An acceptor in a spherical valence band under uniaxial strain

The Luttinger parameters are γ₁ = 1 and γ₂ = γ₃ = 0.2. With spin-3/2 matrices J, in effective atomic units, H = 0.75p² − 0.2(p·J)² + 0.05J_z² − 1/r. Enclose E, the lowest level with F_z = L_z + J_z = 3/2 and even parity, in the 3D continuum.

Bounds are rounded outwards (lower ones down, upper ones up), and each ε up to which W ≥ 0 is proved is rounded down. Gaps and percentages come from the printed numbers.

The bands' inverse masses are 0.6 and 1.4. At p = 0 the states J_z = 3/2, 1/2, −1/2, −3/2 have energies 0.1125, 0.0125, 0.0125 and 0.1125, so the lowest edge is E₀ = 0.0125. The kinetic energy is ½p·Gp for a 12×12 matrix G, whose symmetric choice has eigenvalues 0.2 (×4), 1.2 (×6) and 2 (×2). The momenta commute, so 0.4iε_abc J_c can be added to G_ab for free, which makes them 0.6 (×10) and 3 (×2).

The kinetic energy is at least 0.3p², and the sector's lowest Coulomb level has n = 1, so E ≥ −1/(2·0.6·1²) + 0.0125 ≥ −0.8209. From above, the trial function e^(−λr) with nℓ, m, spin = 1s, 0, 3/2 has ⟨H⟩ = 0.5λ² − λ + 0.1125, and λ = 1 gives E ≤ −0.3875.

To prove E ≥ ε, show that H − ε has no negative eigenvalue. For a share t of the kinetic energy, write H − ε = [t(p² + λ²)/2 − 1/r] + W. The bracket is diagonal in the Sturmians, which are Coulomb functions with the common exponent λ and ⟨1/r⟩ = 1. Its entries are tλn − 1, with n = radial nodes + ℓ + 1, so only the first few are negative. W is a sum of squares ‖Xψ‖². Projecting each Xψ on a few Sturmians can only lower it, and leaves a finite matrix (Bazley–Fox).

Take t = 0.59, λ = 1.45 and ε = −0.6078, so that W = ½p·(G − 0.59)p + diag(0.1000625, 0.0000625, 0.0000625, 0.1000625). Drop the last term, which is positive. Let c₁ to c₁₀ be ψ's coefficients on (nℓ, m, spin) = (1s, 0, 3/2), (2s, 0, 3/2), (3s, 0, 3/2), (3d, 2, −1/2), (3d, 1, 1/2), (3d, 0, 3/2), (4s, 0, 3/2), (4d, 2, −1/2), (4d, 1, 1/2), (4d, 0, 3/2). The bracket is nonnegative on all others, and on these it gives
  −0.1445c₁² + 0.711c₂² + 1.5665c₃² + 1.5665c₄² + 1.5665c₅² + 1.5665c₆² + 2.422c₇² + 2.422c₈² + 2.422c₉² + 2.422c₁₀².
Projected on n ≤ 3, the term in p·(G − t)p adds
  0.2675(c₁ + (√2/3)c₂ − (√3/3)c₃ + (80√3/123)c₄ − (80√3/123)c₅ + (40√6/123)c₆ − (1/3)c₇ + (40√2/123)c₈ − (40√2/123)c₉ + (40/123)c₁₀)²
  + 0.2973(c₂ − (√2/2)c₇ + (40/41)c₈ − (40/41)c₉ + (20√2/41)c₁₀)²
  + 0.01719(c₄ − (40/81)c₅ + (20√2/81)c₆ + (√6/6)c₈ − (20√6/243)c₉ + (20√3/243)c₁₀)²
  + 0.01300(c₅ − (20√2/121)c₆ + (√6/6)c₉ − 0.09543c₁₀)²
  + 0.01014(c₆ + (√6/6)c₁₀)²
  + 0.01432(c₈ − (40/81)c₉ + (20√2/81)c₁₀)²
  + 0.01083(c₉ − (20√2/121)c₁₀)²
  + 0.008448(c₁₀)².
The sum has the diagonal 0.123, 1.07, 1.66, 1.92, 1.92, 1.75, 2.60, 2.78, 2.78, 2.60. Eliminating c₁₀ down to c₁ gives the pivots 2.60, 2.76, 2.72, 2.55, 1.74, 1.87, 1.83, 1.62, 0.951, 0.015. With no negative pivots, E ≥ −0.6078.

Now every square is projected on n ≤ N + 1 and ℓ ≤ max ℓ + 1. The upper bound is Rayleigh–Ritz's on n ≤ N, with its own λ, and both are checked in interval arithmetic.
N | max ℓ | functions | λ | t | lower | upper | gap/binding | seconds, given λ
1 | 0 | 1 | 1.3 | 0.598 | −0.527 | −0.387 | 0.28 | 0.09
2 | 1 | 2 | 1.3 | 0.59 | −0.501 | −0.387 | 0.23 | 0.1
3 | 2 | 6 | 1.3 | 0.59 | −0.4891 | −0.4741 | 0.031 | 0.09
5 | 4 | 18 | 1.3 | 0.58 | −0.4830 | −0.47821 | 0.0097 | 0.1
7 | 5 | 34 | 1.3 | 0.58 | −0.4809 | −0.47880 | 0.0043 | 0.1
10 | 6 | 74 | 1.3 | 0.58 | −0.47981 | −0.479000 | 0.0016 | 0.1
14 | 7 | 122 | 1.3 | 0.58 | −0.47938 | −0.479051 | 6.7e-4 | 0.2
20 | 8 | 242 | 1.3 | 0.58 | −0.47919 | −0.479062 | 2.6e-4 | 0.3
28 | 10 | 442 | 1.3 | 0.58 | −0.479112 | −0.479064 | 9.8e-5 | 0.6
36 | 12 | 698 | 1.3 | 0.58 | −0.479089 | −0.479065 | 4.9e-5 | 3
The binding energy obeys 0.491565 ≤ E₀ − E ≤ 0.491589, and relative gaps use its lower end. The earlier lower bounds fall short of the best upper one by 70% (heaviest mass) and 26% (the worked projection).

Keeping only the lowest angular momenta, at N = 20 and the same λ, with t searched afresh:
max ℓ | its weight in ψ at N = 36 (uncertified) | lower | upper
0 | 0.91833 | −0.4819 | −0.387
2 | 0.08166 | −0.47919 | −0.479053
4 | 8.2e-6 | −0.47919 | −0.479062
6 | 6.9e-10 | −0.47919 | −0.479062

At N = 20 and λ = 1.3, a small t leaves more Sturmians with tλn < 1, and a large t makes W ≥ 0 fail sooner:
t | 1/(tλ) | W ≥ 0 is proved up to ε = | lower
0.06 | 12.8 | −0.0382 | −0.505
0.1 | 7.69 | −0.0720 | −0.4829
0.3 | 2.56 | −0.2410 | −0.47965
0.58 | 1.33 | −0.4776 | −0.47919

The best Ritz function's moments (uncertified), with the first trial's in brackets, are ⟨1/r⟩ ≈ 1.17 (1.00), ⟨r⟩ ≈ 1.32 (1.50), ⟨p²⟩ ≈ 1.60 (1.00), ⟨J_z⟩ ≈ 1.40 (1.50) and ⟨J_z²⟩ ≈ 2.11 (2.25).

Other levels, bounded the same way:
sector | level | lower | upper | level − E ≥ | ≤
F_z = 1/2, even | 1 | −0.56789 | −0.56783 | −0.08883 | −0.08874
F_z = 3/2, odd | 1 | −0.15241 | −0.15240 | 0.32665 | 0.32669
F_z = 1/2, odd | 1 | −0.15859 | −0.15858 | 0.32047 | 0.32051

The sector's lowest level of H + gJ_z² is concave in g, and its slope is the mean ⟨J_z²⟩. So the chords between lower bounds at ±g and E ≤ −0.479065 enclose that mean.
g | lower at g | lower at −g | mean ≥ | ≤
0.01 | −0.457996 | −0.500247 | 2.106 | 2.119
0.002 | −0.474866 | −0.483316 | 2.099 | 2.126
0.0002 | −0.478666 | −0.479511 | 1.99 | 2.23